Density-matrix bounds for H₂SiS as the orbital space grows

The model geometry is planar C2v, with these bond lengths in Å: Si–S 1.95; each Si–H 1.49. Angle: H1–Si–H2 110°. H(M) is the Coulomb Hamiltonian of 10 electrons in the 5 highest filled orbitals of restricted Hartree–Fock/cc-pVDZ and the first M − 5 of their MP2 natural virtual orbitals, with 11 inner orbitals (7 a₁, 2 b₁, 2 b₂) kept full. This finite model is defined by its integrals in double precision, and its lower bounds say nothing about the continuum.

Orbitals (C2v labels; main atomic weights; outer means beyond the valence shells):
1 (a₁): σ(Si–H); H 1s 37%, Si 3s 34%
2 (b₂): σ(Si–H); H 1s 52%, Si 3p 42%
3 (a₁): σ(Si–S); S 3p 59%, Si 3p 18%
4 (b₁): π(Si–S); S 3p 74%, Si 3p 25%
5 (b₂): S 3p
6 (b₁): π*(Si–S); Si 3p 62%, S 3p 26%, non-valence 12%
7 (b₂): partly outer
8 (a₁): σ*(Si–S); Si 3s 28%, S 3p 27%, non-valence 22%
9 (a₁): partly outer
10 (a₂), 11 (a₁): outer S d

E(M) is its lowest singlet eigenvalue, in millihartree (mEh) from the Hartree–Fock determinant Φ, at −687.6260 hartree. How tight are the lower bounds at M = 6, 8, 9 and 11, and does a bound for one space hold in the next?

Energy bounds are rounded outwards (lower ones down, upper ones up), and the tabulated MP2, CCSD and CCSD(T) energies towards E. The gaps and percentages that follow come from the printed numbers, and are rounded up where marked ≤.

⟨H⟩ is linear in the one- and two-electron density matrices (the moments), so its minimum under conditions that every state obeys is a lower bound, here certified in interval arithmetic. The minimizing moments are called the optimum. With annihilators a, occupations n = a†a and their total N, ⟨B†B⟩ ≥ 0 for any linear combination B of monomials aa (D), a†a† (Q) or a†a (G). For aaa (T1) or a†aa (T2), the three-electron terms cancel in ⟨B†B + BB†⟩ ≥ 0. The moments are spin-invariant, and obey the sum rules ⟨X(N − 10)⟩ = ⟨XS_z⟩ = 0 for X = 1 or a†a.

The MP2 occupations of orbitals 6 to 11 are 0.040, 0.026, 0.025, 0.013, 0.011, 0.011. Full CI gives the trial states Ψ, which are numerically exact.
M | determinants | totally symmetric singlet functions | distinct moments | E ≤
6 | C(6,5)² = 36 | 9 | 120 | −15.5425
8 | C(8,5)² = 3,136 | 326 | 337 | −56.8897
9 | C(9,5)² = 15,876 | 1,408 | 534 | −68.752
11 | C(11,5)² = 213,444 | 15,492 | 1,075 | −100.40

Lower bounds, each with its gap over the correlation energy −E(M) and its seconds (– was not run):
M | DQ | DQG | DQG+T1 | DQG+T1+T2
6 | −15.5426 (≤ 0.00065%, 0.06) | −15.5426 (≤ 0.00065%, 0.1) | −15.5426 (≤ 0.00065%, 0.2) | −15.5426 (≤ 0.00065%, 0.6)
8 | −302 (431%, 0.2) | −63.03 (11%, 0.4) | −59.62 (4.8%, 0.8) | −57.0842 (0.34%, 4.1)
9 | −381 (454%, 0.4) | −83.92 (22%, 0.7) | −74.63 (8.5%, 1.5) | −69.088 (0.49%, 10)
11 | −689 (586%, 1.5) | −126.6 (26%, 2.1) | −113.53 (13%, 6.6) | –
At M = 6 there are only two holes, for which Q is exact.

At M = 8 (moments are uncertified), the DQG optimum violates T1, for example on orbitals 3 [σ(Si–S)], 5 [S 3p] and 7 [partly outer]. Take B₁ = a₅↑a₃↓a₃↑ and B₂ = a₇↓a₇↑a₅↑ (braces are anticommutators).
rounded mean of | Ψ | DQG
{B₁†, B₁} = n₃↑n₃↓n₅↑ + (1−n₃↑)(1−n₃↓)(1−n₅↑) = 1 − n₃↑ − n₃↓ − n₅↑ + n₃↑n₃↓ + n₃↑n₅↑ + n₃↓n₅↑ | 0.9708 | 0.9727
{B₂†, B₂} = n₅↑n₇↑n₇↓ + (1−n₅↑)(1−n₇↑)(1−n₇↓) | 0.0032 | 0.0018
{B₁†, B₂} = [n₅↑ + (1−n₅↑)]a†₃↑a†₃↓a₇↓a₇↑ = a†₃↑a†₃↓a₇↓a₇↑ | −0.0387 | −0.0555
In the last column the cross term's size exceeds the Cauchy–Schwarz limit √(0.9727×0.0018) = 0.0418. For B = B₁ + 13B₂, ⟨B†B + BB†⟩ = 0.9727 + 169×0.0018 − 26×0.0555 = −0.1661, against 0.5054 in Ψ. Alone, this 2×2 block gives E ≥ −62.98, closing 0.8% of the gap.

At M = 8, the DQG optimum violates T2, for example on orbitals 3 [σ(Si–S)], 5 [S 3p], 7 [partly outer] and 8 [σ*(Si–S)]. Take B₁ = a†₇↓a₇↑a₃↑ and B₂ = a†₈↓a₇↑a₅↑.
rounded mean of | Ψ | DQG
{B₁†, B₁} = n₃↑n₇↑(1−n₇↓) + (1−n₃↑)(1−n₇↑)n₇↓ = n₇↓ + n₃↑n₇↑ − n₃↑n₇↓ − n₇↑n₇↓ | 0.0067 | 0.0056
{B₂†, B₂} = n₅↑n₇↑(1−n₈↓) + (1−n₅↑)(1−n₇↑)n₈↓ | 0.0035 | −0.0008
{B₁†, B₂} = −[n₇↑ + (1−n₇↑)]a†₃↑a†₈↓a₇↓a₅↑ = −a†₃↑a†₈↓a₇↓a₅↑ | −0.0024 | −0.0042
The last column's −0.0008 for B₂ is already impossible, and the cross term makes it worse. For B = B₁ + 2B₂, ⟨B†B + BB†⟩ = 0.0056 − 4×0.0008 − 4×0.0042 = −0.0144, against 0.0111 in Ψ. Alone, this 2×2 block gives E ≥ −62.76, closing 4.4% of the gap.

At M = 9, the DQG optimum violates T1, for example on orbitals 4 [π(Si–S)], 5 [S 3p] and 7 [partly outer]. Take B₁ = a₇↓a₅↑a₄↑ and B₂ = a₇↑a₅↑a₄↓.
rounded mean of | Ψ | DQG
{B₁†, B₁} = n₄↑n₅↑n₇↓ + (1−n₄↑)(1−n₅↑)(1−n₇↓) = 1 − n₄↑ − n₅↑ − n₇↓ + n₄↑n₅↑ + n₄↑n₇↓ + n₅↑n₇↓ | 0.0089 | 0.0009
{B₂†, B₂} = n₄↓n₅↑n₇↑ + (1−n₄↓)(1−n₅↑)(1−n₇↑) | 0.0038 | −0.0008
{B₁†, B₂} = [n₅↑ + (1−n₅↑)]a†₄↑a†₇↓a₇↑a₄↓ = a†₄↑a†₇↓a₇↑a₄↓ | 0.0008 | 0.0039
The last column's −0.0008 for B₂ is already impossible, and the cross term makes it worse. For B = B₁ − B₂, ⟨B†B + BB†⟩ = 0.0009 − 0.0008 − 2×0.0039 = −0.0077, against 0.0111 in Ψ. Alone, this 2×2 block gives E ≥ −83.82, closing 0.7% of the gap.

At M = 9, the DQG optimum violates T2, for example on orbitals 2 [σ(Si–H)], 4 [π(Si–S)] and 7 [partly outer]. Take B₁ = a†₄↓a₇↓a₂↑ and B₂ = a†₄↑a₇↑a₂↑.
rounded mean of | Ψ | DQG
{B₁†, B₁} = n₂↑(1−n₄↓)n₇↓ + (1−n₂↑)n₄↓(1−n₇↓) = n₄↓ − n₂↑n₄↓ + n₂↑n₇↓ − n₄↓n₇↓ | 0.0050 | 0.0005
{B₂†, B₂} = n₂↑(1−n₄↑)n₇↑ + (1−n₂↑)n₄↑(1−n₇↑) | 0.0048 | 0.0003
{B₁†, B₂} = −[n₂↑ + (1−n₂↑)]a†₄↑a†₇↓a₇↑a₄↓ = −a†₄↑a†₇↓a₇↑a₄↓ | −0.0008 | −0.0039
In the last column the cross term's size exceeds the Cauchy–Schwarz limit √(0.0005×0.0003) = 0.0004. For B = B₁ + B₂, ⟨B†B + BB†⟩ = 0.0005 + 0.0003 − 2×0.0039 = −0.0070, against 0.0082 in Ψ. Alone, this 2×2 block gives E ≥ −83.83, closing 0.6% of the gap.

The best bounds enclose the fall in E at each step. The last two columns name the first trial state that lies below the smaller space's lower bound.
step | at least | at most | undercuts DQG | undercuts DQ
6 → 8 | −15.5426 − (−56.8897) = 41.3471 | −15.5425 − (−57.0842) = 41.5417 | M = 8 | M = 8
8 → 9 | −57.0842 − (−68.752) = 11.6678 | −56.8897 − (−69.088) = 12.1983 | M = 9 | none here
9 → 11 | −69.088 − (−100.40) = 31.312 | −68.752 − (−113.53) = 44.778 | M = 11 | none here
So a bound does not carry over: the best one for M = 6, 8 or 9 is provably false in the next space.

Floating-point approximations, and the side of E(M) on which the bounds put them:
M | MP2 | CCSD | CCSD(T)
6 | −9.3 above | −15.5425 undecided | −15.5425 undecided
8 | −49.5 above | −56.14 above | −56.61 above
9 | −58.3 above | −67.82 above | −68.39 above
11 | −87.4 above | −99.04 above | −99.92 above
With all 30 virtual orbitals, MP2 gives −184.5.